Rydberg blockade on a 15-site patch of the honeycomb lattice, at detuning Δ = 0

15 atoms sit on a triangular grid of spacing 1 (dots are empty):
 .   .   .   1   .
   .   .   .   2   3
 4   .   5   6   .
   7   8   .   9   .
10   .  11  12   .
   .   .   .  13  14
 .   .   .  15   .
A radius of 1.3 blockades 15 pairs: 1–2, 2–3, 2–6, 4–7, 5–6, 5–8, 6–9, 7–8, 7–10, 8–11, 9–12, 11–12, 12–13, 13–14, 13–15. No such pair may be doubly excited. In units of half the Rabi frequency, H = −Σ σˣᵢ − Δk on the allowed configurations, where k counts excited atoms and Δ = 0. Bound the lowest energy E₀.

Bounds, including those on Hψ/ψ, ⟨k⟩ and the cliques' levels, are rounded outwards (lower ones down, upper ones up). Widths come from the printed bounds.

Keeping the blockade only inside the cliques {1,2}, {3}, {4,7}, {5,8}, {6,9}, {10}, {11,12}, {13,14}, {15} enlarges the space, which can only lower the energy. Each clique is then a superatom whose drive grows as √size, with lowest level −√2 > −1.415 and −√1 = −1, so E₀ ≥ −6×1.415 − 3×1 = −11.49.

Off-diagonal elements are ≤ 0, so E₀ ≥ min Hψ/ψ for any ψ > 0 (Barta). The N(k) configurations with k excitations leave at most F(k) atoms free to be excited. Take ψ = 0.81ᵏ. Then Hψ/ψ (last column) is lowest for an excited set that leaves the most free:
k | N | such a set | its free atoms | F | −k/0.81 − 0.81F ≥
0 | 1 | {} | {1…15} | 15 | −12.15
1 | 15 | {1} | {3…15} | 13 | −11.77
2 | 90 | {1,3} | {4…15} | 12 | −12.19
3 | 281 | {1,3,4} | {5,6,8…15} | 10 | −11.81
4 | 501 | {1,3,4,10} | {5,6,8,9,11…15} | 9 | −12.23
5 | 531 | {1,3,4,10,14} | {5,6,8,9,11,12,15} | 7 | −11.85
6 | 336 | {1,3,4,10,14,15} | {5,6,8,9,11,12} | 6 | −12.27
7 | 123 | {1,3,4,5,9,10,11} | {13,14,15} | 3 | −11.08
8 | 24 | {1,3,4,5,9,10,11,14} | {15} | 1 | −10.69
9 | 2 | {1,3,4,5,9,10,11,14,15} | {} | 0 | −11.12
So this ψ gives E₀ ≥ −12.27. From above, ψ = 0.75ᵏ weights the rows by N×0.5625ᵏ ≈ 1, 8.44, 28.5, 50.0, 50.2, 29.9, 10.6, 2.19, 0.241, 0.0113. The unrounded weights give ⟨k⟩ ≥ 3.572, so E₀ ≤ −(2/0.75)⟨k⟩ ≤ −9.52.

Now let ψ be any function of k. Barta gives E₀ ≥ −11.93 if every ratio r(k) = ψ(k+1)/ψ(k) has F(k)r(k) ≤ 11.93 − k/r(k−1). Rounding each down:
  r(0) = 11.93/15 → 0.795
  r(1) = (11.93 − 1/0.795)/13 → 0.82
  r(2) = (11.93 − 2/0.82)/12 → 0.79
  r(3) = (11.93 − 3/0.79)/10 → 0.813
  r(4) = (11.93 − 4/0.813)/9 → 0.778
  r(5) = (11.93 − 5/0.778)/7 → 0.786
  r(6) = (11.93 − 6/0.786)/6 → 0.716
  r(7) = (11.93 − 7/0.716)/3 → 0.717
  r(8) = (11.93 − 8/0.717)/1 → 0.772
and finally 11.93 − 9/0.772 ≈ 0.27 ≥ 0. This is a tridiagonal eigenproblem with squared off-diagonals (k+1)F(k) = 15, 26, 36, 40, 45, 42, 42, 24, 9. Rayleigh's upper bound replaces F(k) by its mean (k+1)N(k+1)/N(k), giving 15, 2²×90/15 ≈ 24.0, 3²×281/90 ≈ 28.1, 4²×501/281 ≈ 28.5, 5²×531/501 ≈ 26.5, 6²×336/531 ≈ 22.8, 7²×123/336 ≈ 17.9, 8²×24/123 ≈ 12.5, 9²×2/24 ≈ 6.75.

Or each excited atom brings its own factor:
atoms | neighbours | factor | true occupation ≈
1, 3, 4, 10, 14, 15 | 1: {2} | 0.89 | 0.43
5, 9, 11 | 5: {6,8} | 0.71 | 0.25
2, 7, 13 | 2: {1,3,6} | 0.45 | 0.04
6, 8, 12 | 6: {2,5,9} | 0.71 | 0.15
Of the 1904 configurations, none is worse than the first of these three:
  {1,3,4,10,14,15} excited, {5,6,8,9,11,12} free: −6/0.89 − 6×0.71 ≥ −11.002
  {1,3,4,10} excited, {5,6,8,9,11…15} free: −4/0.89 − 6×0.71 − 0.45 − 2×0.89 ≥ −10.985
  {1,3} excited, {4…15} free: −2/0.89 − 4×0.89 − 6×0.71 − 2×0.45 ≥ −10.968
So E₀ ≥ −11.002, against −12.27 with one factor.

Barta's and Rayleigh's bounds, each optimized separately, with parameters counted after symmetry and widths relative to the 9.9186 that driving provably gains:
  ψ(k), from the two tridiagonal eigenvalues (9 parameters): [−11.9261, −9.5468], 24%
  a factor per excited atom (4 parameters): [−10.9509, −9.8869], 11%
  × a function of k (12 parameters): [−10.7774, −9.8897], 8.9%
  × a factor per free atom (15 parameters): [−10.0447, −9.9163], 1.3%
  × pair factors at distance 2 in the blockade graph (19 parameters, 0.1 s): [−9.9983, −9.9167], 0.82%
  eigenvector (all 1904 configurations): [−9.9187, −9.9186]

Eigenvectors also give E₀ ≥ −9.0052 at Δ = −0.25 and −10.9613 at 0.25. By concavity in Δ, the ground state's ⟨k⟩ lies between 4(9.9186 − 9.0052) = 3.6536 and 4(10.9613 − 9.9186) = 4.1708.